Building the Kantorovich potential of three electrons on 8 sites of a triangular lattice

A finite lattice model has three electrons, at most one per site. Along two unit vectors at 60°, the sites are A (2,0), B (1,1), C (2,1), D (3,1), E (0,2), F (1,2), G (2,2), H (1,3):

    A
   B C D
  E F G
     H

The Coulomb pair energy 60/r is rounded to w = 60, 35, 30, 23 at squared distances r² = 1, 3, 4, 7. The mean occupations are ρ = A 0.2, B 0.2, C 0.5, D 0.5, E 0.2, F 0.7, G 0.4, H 0.3. A plan is a mixture of configurations (lists of occupied sites) with these means, and V is the least mean repulsion of any plan. No quantum state with these occupations has less.

The pair energies are
   B  C  D  E  F  G  H
A 60 60 35 30 35 30 23
B    60 30 60 60 35 30
C       60 35 60 60 35
D          23 35 60 30
E             60 30 35
F                60 60
G                   60

Given any potential u on the sites, call a configuration's repulsion minus its sum of u its net energy. If c is the lowest of the 56 net energies, averaging gives V ≥ c + Σ u_i ρ_i. Start from the Hartree potential Σ_{j≠i} w_ij ρ_j, rounded: u = A 109, B 134, C 138, D 105, E 112, F 121, G 139, H 116. The lowest is AEG, with c = 90 − 109 − 112 − 139 = −270, so V ≥ −270 + 367.6 = 97.6.

If every lowest configuration has at most k electrons in a set S, but ρ(S) > k, raising u on S by δ gains δ(ρ(S) − k), until a fuller configuration ties. Each step scans many sets for an S with a large gain. It lists the configurations that are lowest, then one that ties with them soonest and its present net energy.
1. S = F has ρ = 0.7 but gets none from AEG. AFG has 1 there, at 125 − 109 − 121 − 139 = −244, so δ = 26. Now u = (109, 134, 138, 105, 112, 147, 139, 116), c = −270, V ≥ 115.8.
2. S = CDFGH has ρ = 2.4 but gets at most 2 from AEG, AFG. CFH has 3 there, at 155 − 138 − 147 − 116 = −246, so δ = 24. Now u = (109, 134, 162, 129, 112, 171, 163, 140), c = −318, V ≥ 125.4.
3. S = ABCDE has ρ = 1.6 but gets 1 from AFG, CFH. BDH has 2 there, at 90 − 134 − 129 − 140 = −313, so δ = 5. Now u = (114, 139, 167, 134, 117, 171, 163, 140), c = −323, V ≥ 128.4.
4. S = DEF has ρ = 1.4 but gets 1 from AFG, BDH, CFH. DFH has 2 there, at 125 − 134 − 171 − 140 = −320, so δ = 3. Now u = (114, 139, 167, 137, 120, 174, 163, 140), c = −326, V ≥ 129.6.
5. S = ACD has ρ = 1.2 but gets 1 from AFG, BDH, CFH, DFH. CDF has 2 there, at 155 − 167 − 137 − 174 = −323, so δ = 3. Now u = (117, 139, 170, 140, 120, 174, 163, 140), c = −329, V ≥ 130.2.
6. S = E has ρ = 0.2 but gets none from AFG, BDH, CDF, CFH, DFH. CEG has 1 there, at 125 − 170 − 120 − 163 = −328, so δ = 1. Now u = (117, 139, 170, 140, 121, 174, 163, 140), c = −329, V ≥ 130.4.
7. S = BEF has ρ = 1.1 but gets 1 from AFG, BDH, CDF, CEG, CFH, DFH. BDF has 2 there, at 125 − 139 − 140 − 174 = −328, so δ = 1. Now u = (117, 140, 170, 140, 122, 175, 163, 140), c = −330, V ≥ 130.5.

The lowest configurations can now be mixed into ρ, and such a plan attains the bound:
probability | configuration | repulsion | sum of u
0.2 | AFG | 35 + 30 + 60 = 125 | 455
0.2 | CDF | 60 + 60 + 35 = 155 | 485
0.2 | CEG | 35 + 60 + 30 = 125 | 455
0.1 | BDF | 30 + 60 + 35 = 125 | 455
0.1 | BDH | 30 + 30 + 30 = 90 | 420
0.1 | CFH | 60 + 35 + 60 = 155 | 485
0.1 | DFH | 35 + 30 + 60 = 125 | 455
Hence V = 0.2·125 + 0.2·155 + 0.2·125 + 0.1·125 + 0.1·90 + 0.1·155 + 0.1·125 = 130.5, which is 52.98 below the mean field, Σ_{i<j} w_ij ρ_i ρ_j = 183.48. Relative to that 52.98, the gap was 62% initially, 9.6% after step 2, 1.7% after step 4 and 0.19% after step 6.

A state with this density exceeds V by its mean net energy above c. The next configurations are CFG (2 above), ADF (3 above), CEH (3 above), BCH (5 above), CDH (5 above) and BFG (7 above), which ties with one other. So any state with this density, quantum or classical, whose repulsion is at most 130.7 has at least 90% of its probability on the seven lowest ones.